A ladder of bounds on the lowest ¹A₁g, ³Eu and ¹Eu levels of two electrons on charges 1, 3/2, 3/2, 3/2 and 3/2 (centred square, R = 1.5 bohr)

Two electrons move in the continuum around fixed point charges: X(2), X(3), X(4) and X(5) go round a square, at a distance R from X(1) at its centre, where R = 1.5. In atomic units Ĥ = h₁ + h₂ + 1/r₁₂, with h = −∇²/2 − 1/r_X(1) − (3/2)/r_X(2) − (3/2)/r_X(3) − (3/2)/r_X(4) − (3/2)/r_X(5). Energies omit the Coulomb energy among the centres, 4·(3/2)/1.5 + 4·(9/4)/2.121 + 2·(9/4)/3 ≈ 9.743. The point group is D4h, with X(1) at (0, 0, 0) and X(2) at (1.50, 0, 0) and the others placed by symmetry. In each of the sectors ¹A₁g (totally symmetric), ³Eu (transforming like x) and ¹Eu, the levels are E₀ ≤ E₁ ≤ …, with each multiplet counted once. Enclose E₀.

Bounds are rounded outwards (lower ones and ρ down, upper ones up). Percentage gaps come from the printed numbers.

The simplest bound unites the centres. With the hydrogen-like g_A = −∇²/2 − 7/r_A, h = (1/7)g_X(1) + (3/14)g_X(2) + (3/14)g_X(3) + (3/14)g_X(4) + (3/14)g_X(5), so dropping the repulsion and filling each g's shells gives at least −49 for singlets (1s²) and −30.625 for triplets (1s 2s). The states of h below −1.2 are counted by the eigenvalues above 1 of its Birman–Schwinger kernel. Expanding that in 1425 Sturmians, with a bound on the rest, shows that eigenvalue number 27 is at most 0.971, so there are only 26: 5×a₁g + 4×eu + 2×b₁g + 3×a₂u + 2×b₂g + 2×eg + b₂u + b₁u. Gaussian orbitals |i⟩ approximate those, and 2×eu + b₂g + eg + a₁g more allow for correlation. Bounds on their residuals prove h ≥ Σ eᵢ|i⟩⟨i| − 1.2(1 − P), where P projects on all 34. These are the main ones used below, with their radius about the centre of charge, their mean inverse distance from each kind of centre (which shows where they sit) and their e:

orbital | √⟨r²⟩ | ⟨1/r_X(1)⟩ | ⟨1/r_X(2)⟩ | e
1a₁g | 1.21 | 1.22 | 0.71 | −4.454
1eu | 1.61 | 0.72 | 0.76 | −3.657
1b₁g | 1.79 | 0.63 | 0.80 | −3.150
2a₁g | 1.81 | 1.07 | 0.65 | −2.777
3a₁g | 2.4 | 0.50 | 0.44 | −2.026
2eu | 2.9 | 0.46 | 0.42 | −1.844

¹A₁g has 6·7/2 (a₁g⊗a₁g) + 6·7/2 (eu⊗eu) + 2·3/2 (b₁g⊗b₁g) + 3·4/2 (a₂u⊗a₂u) + 3·4/2 (b₂g⊗b₂g) + 3·4/2 (eg⊗eg) + 1·2/2 (b₂u⊗b₂u) + 1·2/2 (b₁u⊗b₁u) = 65 configurations. ³Eu has 6·6 (a₁g⊗eu) + 6·2 (eu⊗b₁g) + 6·3 (eu⊗b₂g) + 3·3 (a₂u⊗eg) + 3·1 (eg⊗b₂u) + 3·1 (eg⊗b₁u) = 81 configurations. ¹Eu has 6·6 (a₁g⊗eu) + 6·2 (eu⊗b₁g) + 6·3 (eu⊗b₂g) + 3·3 (a₂u⊗eg) + 3·1 (eg⊗b₂u) + 3·1 (eg⊗b₁u) = 81 configurations. Without repulsion a configuration has its bare energy, the sum of its e. A state with an electron outside P is only known to lie above −4.454 − 1.2 = −5.654, a ceiling on every bound from these orbitals. Bazley's projection restores part of the repulsion: by Cauchy–Schwarz, 1/r₁₂ is at least the operator that is (Q r₁₂ Q)⁻¹ on a set Q of configurations and 0 elsewhere, so that replacement lowers every level.

Alone in Q, a configuration is lifted by 1/⟨r₁₂⟩, which is less than its true ⟨1/r₁₂⟩, while the others stay at their bare energies. The lowest few are:

sector | configuration | bare | ⟨r₁₂⟩ | bare + 1/⟨r₁₂⟩ | ⟨1/r₁₂⟩
¹A₁g | (1a₁g)² | −4.454 − 4.454 = −8.908 | 1.571 | −8.27 | 0.827
¹A₁g | (1eu)² | −3.657 − 3.657 = −7.314 | 2.019 | −6.82 | 0.758
¹A₁g | 1a₁g 2a₁g | −4.454 − 2.777 = −7.231 | 1.899 | −6.70 | 0.811
¹A₁g | 1a₁g 3a₁g | −4.454 − 2.026 = −6.480 | 2.526 | −6.08 | 0.486
³Eu | 1a₁g 1eu | −4.454 − 3.657 = −8.111 | 2.179 | −7.65 | 0.521
³Eu | 1eu 1b₁g | −3.657 − 3.150 = −6.807 | 2.604 | −6.42 | 0.434
³Eu | 1eu 2a₁g | −3.657 − 2.777 = −6.434 | 2.433 | −6.02 | 0.509
³Eu | 1a₁g 2eu | −4.454 − 1.844 = −6.298 | 2.984 | −5.96 | 0.399
¹Eu | 1a₁g 1eu | −4.454 − 3.657 = −8.111 | 1.561 | −7.47 | 0.829
¹Eu | 1eu 1b₁g | −3.657 − 3.150 = −6.807 | 1.821 | −6.26 | 0.801
¹Eu | 1eu 2a₁g | −3.657 − 2.777 = −6.434 | 1.996 | −5.93 | 0.665
¹Eu | 1a₁g 2eu | −4.454 − 1.844 = −6.298 | 2.962 | −5.96 | 0.450

With Q made of all configurations of the lowest orbitals (38 s in all), each sector's first two levels are bounded as follows:

orbitals | size of Q in ¹A₁g | E₀ ≥ | E₁ ≥ | size of Q in ³Eu | E₀ ≥ | E₁ ≥ | size of Q in ¹Eu | E₀ ≥ | E₁ ≥
1 | 1 | −8.272 | −7.314 | 0 | −8.111 | −6.807 | 0 | −8.111 | −6.807
3 | 2 | −8.246 | −7.231 | 1 | −7.653 | −6.807 | 1 | −7.471 | −6.807
4 | 3 | −8.243 | −7.231 | 2 | −7.648 | −6.434 | 2 | −7.451 | −6.434
5 | 5 | −8.217 | −6.781 | 3 | −7.633 | −6.416 | 3 | −7.451 | −6.298
7 | 7 | −8.213 | −6.778 | 4 | −7.631 | −6.414 | 4 | −7.446 | −6.298
12 | 13 | −8.207 | −6.762 | 11 | −7.624 | −6.410 | 11 | −7.426 | −6.236
17 | 24 | −8.202 | −6.754 | 23 | −7.622 | −6.399 | 23 | −7.421 | −6.199
26 | 42 | −8.200 | −6.752 | 46 | −7.621 | −6.398 | 46 | −7.417 | −6.197
30 | 53 | −8.195 | −6.737 | 64 | −7.616 | −6.394 | 64 | −7.404 | −6.188
34 | 65 | −8.191 | −6.731 | 81 | −7.615 | −6.393 | 81 | −7.399 | −6.185

For a normalized ψ of K symmetrized correlated Gaussians, λ = ⟨Ĥ⟩ is an upper bound and r = (Ĥ − λ)ψ is the residual. If λ < ρ ≤ E₁, then (Ĥ − E₀)(Ĥ − ρ) ≥ 0, which gives Temple's E₀ ≥ λ − ‖r‖²/(ρ − λ). Even with half its kinetic energy, h is certified to stay above −5.7. So with T the electrons' kinetic energy and any s > 0, Ĥ + c ≥ (T + s)/2 for c = 11.4 + s/2. Dividing the product by Ĥ + c discounts the residual's short wavelengths, and gives the weighted bound E₀ ≥ λ − μ(ρ + c)/(ρ − λ) for a certified μ ≥ 2⟨r|(T + s)⁻¹|r⟩. Both norms are rounded up far enough to cover the rounding of λ.

¹A₁g has ρ = −6.731, s = 2 and c = 12.4:

K | λ | ‖r‖² | μ | Temple's bound | weighted bound | seconds
2 | −8.077 | 2.47 | 0.176 | −9.92 | −8.819 | 0.2
4 | −8.129 | 1.86 | 0.0695 | −9.46 | −8.411 | 0.6
8 | −8.1545 | 1.37 | 0.0228 | −9.117 | −8.2453 | 1.3
16 | −8.1622 | 0.650 | 0.00477 | −8.617 | −8.1811 | 3.0
32 | −8.16391 | 0.314 | 0.000748 | −8.384 | −8.16687 | 8.6
64 | −8.164167 | 0.149 | 8.26×10⁻⁵ | −8.269 | −8.164494 | 27
128 | −8.1641958 | 0.0484 | 7.21×10⁻⁶ | −8.1980 | −8.1642244 | 89

In the last row ρ − λ = 1.4331958, so the weighted bound subtracts 7.21×10⁻⁶·5.669/1.4331958 ≤ 0.0000286.

³Eu has ρ = −6.393, s = 2 and c = 12.4:

K | λ | ‖r‖² | μ | Temple's bound | weighted bound | seconds
2 | −7.487 | 2.89 | 0.204 | −10.13 | −8.608 | 0.1
4 | −7.545 | 2.76 | 0.120 | −9.95 | −8.171 | 0.3
8 | −7.590 | 1.77 | 0.0375 | −9.07 | −7.779 | 0.6
16 | −7.6036 | 0.985 | 0.00906 | −8.418 | −7.6486 | 1.6
32 | −7.60692 | 0.507 | 0.00195 | −8.025 | −7.61657 | 4.4
64 | −7.60758 | 0.204 | 0.000243 | −7.776 | −7.60879 | 14
128 | −7.607669 | 0.113 | 3.04×10⁻⁵ | −7.7007 | −7.607820 | 50

In the last row ρ − λ = 1.214669, so the weighted bound subtracts 3.04×10⁻⁵·6.007/1.214669 ≤ 0.000151.

¹Eu has ρ = −6.185, s = 2 and c = 12.4:

K | λ | ‖r‖² | μ | Temple's bound | weighted bound | seconds
2 | −7.218 | 2.94 | 0.246 | −10.07 | −8.699 | 0.1
4 | −7.303 | 2.81 | 0.128 | −9.82 | −8.015 | 0.3
8 | −7.341 | 2.07 | 0.0537 | −9.14 | −7.630 | 0.6
16 | −7.3623 | 1.09 | 0.0122 | −8.289 | −7.4268 | 1.5
32 | −7.3667 | 0.573 | 0.00274 | −7.852 | −7.3812 | 4.0
64 | −7.36767 | 0.276 | 0.000404 | −7.602 | −7.36980 | 14
128 | −7.367816 | 0.107 | 4.24×10⁻⁵ | −7.4583 | −7.368039 | 50

In the last row ρ − λ = 1.182816, so the weighted bound subtracts 4.24×10⁻⁵·6.215/1.182816 ≤ 0.000223.

Here are the lower bounds together. In brackets is each one's gap to the best upper bound, relative to the ionization energy (the ion's ground energy, from a separate trial function, less this level's upper bound: −4.453 + 8.164 = 3.711 for ¹A₁g, −4.453 + 7.607 = 3.154 for ³Eu, −4.453 + 7.367 = 2.914 for ¹Eu).

method | ¹A₁g | ³Eu | ¹Eu
united centres | −49 (1100%) | −30.625 (730%) | −49 (1429%)
bare | −8.908 (20%) | −8.111 (16%) | −8.111 (26%)
Bazley, one configuration | −8.272 (2.9%) | −7.653 (1.4%) | −7.471 (3.5%)
Bazley, 34 orbitals | −8.191 (0.72%) | −7.615 (0.23%) | −7.399 (1.1%)
Temple | −8.1980 (0.91%) | −7.7007 (2.9%) | −7.4583 (3.1%)
weighted | −8.1642244 (0.00077%) | −7.607820 (0.0048%) | −7.368039 (0.0077%)
E₀ ∈ | [−8.1642244, −8.1641958] | [−7.607820, −7.607669] | [−7.368039, −7.367816]

³Eu − ¹A₁g is in [0.5563758, 0.5565554], and the first row whose bound on ³Eu proves that order is "bare". ¹Eu − ¹A₁g is in [0.7961568, 0.7964084], and the first row whose bound on ¹Eu proves that order is "bare". Adding at least 9.742 for the centres puts ¹A₁g above 1.577, at least 3.827 above separated centres with one 1s electron on a charge 3/2 and one 1s electron on another charge 3/2 (−9/8 − 9/8 = −2.25). Adding at least 9.742 for the centres puts ³Eu above 2.134, at least 4.384 above separated centres with one 1s electron on a charge 3/2 and one 1s electron on another charge 3/2. The lowest triplet is ³Eu, as the same methods give ³B₁g ≥ −7.090, ³A₂g ≥ −6.822, ³A₁g ≥ −6.715 and at least −6.687 in every other sector. The last trial functions have these means, which are not bounds (Σ runs over the electrons, and equivalent centres are averaged):

state | kinetic energy | r₁₂ | 1/r₁₂ | Σ1/r_X(1) | Σ1/r_X(2)
¹A₁g | 1.925 | 1.85 | 0.669 | 2.204 | 1.426
³Eu | 2.538 | 2.32 | 0.484 | 1.845 | 1.464
¹Eu | 2.523 | 1.83 | 0.669 | 1.889 | 1.445